The C1–C2 π bond order in fumaronitrile from density matrices under an energy cap

Fumaronitrile, C₄H₂N₂, is the planar all-trans zigzag CH(CN)–CH(CN), numbered 1 to 2 in that order, with C3–N4 on C1 and C5–N6 on C2. Its chain bonds lie in the yz plane at ±30° to +y, with the even atoms towards +z, and all its angles are 120° (180° at a triple bond), with the zigzag continued by the CN on C1 and the CN on C2. Its bonds, and their symmetric copies, are C1–C2 = 1.35, C1–C3 = 1.43, C3–N4 = 1.16 and C–H = 1.09 Å. Ĥ is the Coulomb Hamiltonian of 6 π electrons (34 more are frozen) in 6 orbitals: π₁² π₂² π₃² of Hartree–Fock (RHF) in cc-pVDZ, and the 3 virtual π combinations closest to the STO-3G space. Its rounded integrals define a finite-basis problem, not the continuum one. Energies are in mEh, with totals counted from E(RHF) = −261.513 Eh. The Fock levels are π₁ −565 (20% each on C1 and C2), π₂ −516 (25% each on C3 and C5), π₃ −410 (27% each on C1 and C2), π₄ 104 (30% each on C1 and C2), π₅ 324 (27% each on C3 and C5) and π₆ 399 (20% each on C3 and C5). Percentages are uncertified weights of orbitals on atoms and, below, of vectors in excitations i → a of the RHF determinant (only the largest are listed).

ψ is the lowest of 92 ¹Ag states (in C₂h), and A is the C1–C2 π bond order, ½(u†v + v†u) summed over spin, for their atomic p_x orbitals u and v. Operators are projected on these states. Atomic orbitals are the valence STO-3G functions, projected on the active orbitals and Löwdin-orthogonalized. Enclose ⟨A⟩ in ψ by semidefinite programs over the 201 elements of the one- and two-electron density matrices, given the electron number N, the spin S and an upper bound U on the energy. Bounds are rounded outwards. Widths are taken from the printed bounds; other table entries, intermediate steps and diagnostics use unrounded values.

The one-electron matrix of A has the rounded eigenvalues −0.5, 0 (×4), 0.5. Filling the unrounded ones from either end with 3 pairs gives A₋ = −1 ≤ A ≤ A₊ = 1. Shell by shell, RHF gives 2×0.2040 (π₁) − 2×0.0141 (π₂) + 2×0.2705 (π₃) ≈ 0.921. Every state has ⟨O†O⟩ ≥ 0 for O ~ aa (D), a†a† (Q) and a†a (G), and ⟨O†O + OO†⟩ ≥ 0 for aaa (T1) and a†aa (T2). For O ~ a†a that keep its spin and spatial symmetry, the eigenstate ψ also obeys 6 Brillouin equations ⟨[Ĥ, O]⟩ = 0 (B) and, being the lowest, stability, ⟨[O†, [Ĥ, O]]⟩ ≥ 0 (St). So ⟨A⟩ lies between the extremes of A over all density matrices that pass these tests and have ⟨Ĥ⟩ ≤ U; no gap is needed. With U = −81.07, from full CI, verified dual solutions give these intervals, whose widths are in units of 0.0702, the distance from RHF's 0.9209 to the uncertified true 0.8507:
conditions | largest block | seconds | energy ≥ | ⟨A⟩ | width
D and occupations ≤ 2 | 12 | 0.21 | −1334 | [A₋, A₊] | 28
DQ | 12 | 0.28 | −317 | [−0.29, 0.98] | 18
DQG | 18 | 0.54 | −84.3 | [0.77, 0.90] | 1.9
DQG + B | 18 | 0.55 | −84.3 | [0.78, 0.89] | 1.6
DQG + T1 + T2 | 108 | 7.0 | −81.101 | [0.844, 0.857] | 0.19
DQG + T1 + T2 + B | 108 | 6.9 | −81.101 | [0.8456, 0.8555] | 0.14

B removes 15% of the DQG width. It cannot raise the energy bound, since the relaxed set is closed under orbital rotations. T1 and T2 take the distance from that bound to U from 3.23 to 0.031, for which a square-root law predicts a width of 0.13×√(0.031/3.23) ≈ 0.013; it is 0.013. Keeping occupations between 0 and 2, DQG + B gives [0.75, 0.90] without D, [0.77, 0.89] without Q and [−0.29, 0.96] without G.

On states of this N and S, with the squares O†O sorted by O's spin, the DQG certificates read, with rounded multipliers, A − 0.77 ⪰ 0.0113(U − Ĥ) + squares, whose mean in ψ includes 28% from singlet D, 28% from singlet G and 28% from triplet G; and 0.90 − A ⪰ 0.00730(U − Ĥ) + squares, whose mean in ψ includes 38% from triplet G, 36% from singlet G and 10% from singlet D. DQG's extreme one-electron density matrices (uncertified) differ most in:
element | of A | at the minimum | in ψ | at the maximum
π₄ | −0.303 | 0.157 | 0.103 | 0.071
π₃ | 0.27 | 1.855 | 1.907 | 1.933
π₂–π₄ | 0.065 | −0.050 | 0.001 | 0.027
π₃–π₅ | 0.083 | −0.030 | 0.018 | 0.044
The minimum has |⟨[Ĥ, O]⟩| = 28 for the rotation of π₃ into π₅, and a violated doublet T2 condition, led by a†(π₆) a(π₅) a(π₄). The maximum has |⟨[Ĥ, O]⟩| = 38 for the rotation of π₃ into π₅, and a violated doublet T2 condition, led by a†(π₂) a(π₁) a(π₄).

Looser caps give these intervals, beside the extremes over genuine states under the same cap:
cap U | all ¹Ag states (uncertified) | DQG | DQG + B | DQG + B + St
none | – | [A₋, A₊] | [A₋, A₊] | [A₋, A₊]
0 (RHF) | [0.39, 1.00] | [0.37, 1.00] | [0.40, 0.95] | [0.40, 0.95]
−76.4 (CISD) | [0.77, 0.91] | [0.73, 0.93] | [0.74, 0.91] | [0.74, 0.91]
−81.07 (full CI) | [0.8485, 0.8530] | [0.77, 0.90] | [0.78, 0.89] | [0.78, 0.89]

The RHF value, 0.92091, is first excluded by DQG, and DQG + T1 + T2 + B proves that correlation in this space lowers ⟨A⟩ by 0.0654 to 0.0754.